Thermal correlation of the spin-½ XYZ model on the two-leg ladder at T = 20

The infinite two-leg ladder has sites A and B in each cell (x). The bonds are A–A(1), A–B, B–B(1) and their translates, where a bare letter means cell 0. Each site has Pauli matrices X, Y, Z, and H is the sum of −XᵢXⱼ + 2 YᵢYⱼ − 4 ZᵢZⱼ over bonds. Bound ⟨Z₁Z₂⟩, where spin 1 is on A and spin 2 is on A(1), in any equilibrium state at temperature T = 20 that has all of H's symmetries.

Bounds are rounded outwards (lower ones down, upper ones up), unless marked "about". Gaps come from the printed numbers.

In equilibrium no local operator a can lower the free energy, which gives the energy–entropy balance ⟨a†[H,a]⟩/T ≥ ⟨a†a⟩ ln(⟨a†a⟩/⟨aa†⟩). The right side is convex, and so at least its tangent (1 + t)⟨a†a⟩ − c⟨aa†⟩ whenever c ≥ eᵗ.

Number the nearby sites 3 = A(−1), 4 = B, 5 = A(2), 6 = B(1). Then [H, X₁] = −4iZ₁Y₂ − 4iZ₁Y₃ − 8iY₁Z₂ − 8iY₁Z₃ − 4iZ₁Y₄ − 8iY₁Z₄ and [H, Z₁] = 2iY₁X₂ + 2iY₁X₃ + 4iX₁Y₂ + 4iX₁Y₃ + 2iY₁X₄ + 4iX₁Y₄, and so on. Symmetry, with complex conjugation, reduces the averages needed below to m₁ = ⟨Z₁Z₂⟩, m₂ = ⟨X₁X₂⟩, m₃ = ⟨Y₁Y₂⟩, m₄ = ⟨Y₁Y₄⟩, m₅ = ⟨Z₁Z₄⟩, m₆ = ⟨Y₂Y₃⟩, m₇ = ⟨Y₂Y₄⟩, m₈ = ⟨Z₂Z₃⟩, m₉ = ⟨Z₂Z₄⟩, m₁₀ = ⟨X₁X₄⟩, m₁₁ = ⟨X₂X₃⟩ and m₁₂ = ⟨X₂X₄⟩. Each inequality is scaled to whole numbers.

For a lower bound:
a = −iY₂ + X₁Z₂ + iY₁ − Z₁X₂ has ⟨a†a⟩ = 4 − 4m₁ − 4m₂ − 4m₃, ⟨aa†⟩ = 4 + 4m₁ + 4m₂ − 4m₃ and ⟨a†[H,a]⟩ = −40 + 72m₁ + 48m₂ + 24m₃ − 16m₄ + 32m₅ + 16m₆ + 16m₇ − 32m₈ − 32m₉ + 8m₁₀ − 8m₁₁ − 8m₁₂, and with t = 1/4, c = 9/7 gives −65 + 481m₁ + 439m₂ + 37m₃ − 28m₄ + 56m₅ + 28m₆ + 28m₇ − 56m₈ − 56m₉ + 14m₁₀ − 14m₁₁ − 14m₁₂ ≥ 0.
a = −iY₂ − X₁Z₂ − iY₁ − Z₁X₂ has ⟨a†a⟩ = 4 − 4m₁ + 4m₂ + 4m₃, ⟨aa†⟩ = 4 + 4m₁ − 4m₂ + 4m₃ and ⟨a†[H,a]⟩ = −24 + 56m₁ − 16m₂ − 40m₃ − 16m₄ + 32m₅ − 16m₆ − 16m₇ − 32m₈ − 32m₉ + 8m₁₀ + 8m₁₁ + 8m₁₂, and with t = 1/2, c = 5/3 gives −4 + 116m₁ − 101m₂ − 10m₃ − 6m₄ + 12m₅ − 6m₆ − 6m₇ − 12m₈ − 12m₉ + 3m₁₀ + 3m₁₁ + 3m₁₂ ≥ 0.
The positive operator (1 + Z₂Z₄)(1 − Z₁Z₄) gives 1 − m₁ − m₅ + m₉ ≥ 0.
The positive operator (1 + Z₂Z₃)(1 + Z₁Z₃) gives 1 + 2m₁ + m₈ ≥ 0.
Added with weights 3, 13, 312, 312, these make 377 + 3263m₁ + 4m₂ − 19m₃ − 162m₄ + 12m₅ + 6m₆ + 6m₇ − 12m₈ − 12m₉ + 81m₁₀ − 3m₁₁ − 3m₁₂ ≥ 0. As no m exceeds 1 in size, m₁ ≥ −697/3263, about −0.214.

For an upper bound:
a = X₂ + X₁ − iY₁Z₂ − iZ₁Y₂ has ⟨a†a⟩ = 4 + 4m₁ + 4m₂ − 4m₃, ⟨aa†⟩ = 4 − 4m₁ + 4m₂ + 4m₃ and ⟨a†[H,a]⟩ = 48 + 80m₁ + 56m₂ − 64m₃ − 16m₄ + 32m₅ + 16m₆ + 16m₇ + 32m₈ + 32m₉ + 8m₁₀ + 8m₁₁ + 8m₁₂, and with t = 3/2, c = 9/2 gives 26 − 60m₁ + 27m₂ + 62m₃ − 2m₄ + 4m₅ + 2m₆ + 2m₇ + 4m₈ + 4m₉ + m₁₀ + m₁₁ + m₁₂ ≥ 0.
a = −iY₂ + X₁Z₂ − iY₁ + Z₁X₂ has ⟨a†a⟩ = 4 + 4m₁ − 4m₂ + 4m₃, ⟨aa†⟩ = 4 − 4m₁ + 4m₂ + 4m₃ and ⟨a†[H,a]⟩ = 24 + 56m₁ − 16m₂ + 8m₃ − 16m₄ + 32m₅ − 16m₆ − 16m₇ + 32m₈ + 32m₉ + 8m₁₀ − 8m₁₁ − 8m₁₂, and with t = 3/2, c = 9/2 gives 23 − 63m₁ + 68m₂ + 21m₃ − 2m₄ + 4m₅ − 2m₆ − 2m₇ + 4m₈ + 4m₉ + m₁₀ − m₁₁ − m₁₂ ≥ 0.
a = −iY₂ − X₁Z₂ + iY₁ + Z₁X₂ has ⟨a†a⟩ = 4 + 4m₁ + 4m₂ − 4m₃, ⟨aa†⟩ = 4 − 4m₁ − 4m₂ − 4m₃ and ⟨a†[H,a]⟩ = 40 + 72m₁ + 48m₂ − 56m₃ − 16m₄ + 32m₅ + 16m₆ + 16m₇ + 32m₈ + 32m₉ + 8m₁₀ + 8m₁₁ + 8m₁₂, and with t = 3/2, c = 9/2 gives 25 − 61m₁ − 64m₂ − 27m₃ − 2m₄ + 4m₅ + 2m₆ + 2m₇ + 4m₈ + 4m₉ + m₁₀ + m₁₁ + m₁₂ ≥ 0.
The positive operator (1 − Z₂Z₄)(1 − Z₁Z₄) gives 1 + m₁ − m₅ − m₉ ≥ 0.
Added with weights 3, 22, 24, 196, these make 1380 − 2834m₁ + 41m₂ − 98m₄ + 10m₆ + 10m₇ + 196m₈ + 49m₁₀ + 5m₁₁ + 5m₁₂ ≥ 0. As no m exceeds 1 in size, m₁ ≤ 69/109, about 0.633.

Imposing this for every a on k connected sites, at 12 equally spaced t up to ±1.1, with stationarity and positive density matrices on k + 1 sites, is a semidefinite program. Gaps are relative to a 14-site cluster's uncertified 0.21.
k | shapes of k sites | unknown averages | m₁ ≥ | m₁ ≤ | gap | time
1 | 1 | 6 | −0.720 | 1.000 | 819% | 0.3 s
2 | 2 | 12 | 0.034 | 0.456 | 201% | 0.3 s
3 | 2 | 96 | 0.107 | 0.338 | 110% | 2 s

At k = 3, the range is [−1.000, 1.000] without the balance inequalities, [0.096, 0.971] with only the negative t, [0.094, 0.340] with only the positive t, and [0.105, 0.353] with four t up to ±0.9. Leaving out stationarity gives [0.106, 0.340]. At other temperatures, with the t spaced to suit, it is [0.044, 0.058] at T = 80, [0.077, 0.132] at T = 40, [0.082, 0.751] at T = 10 and [0.008, 0.974] at T = 5.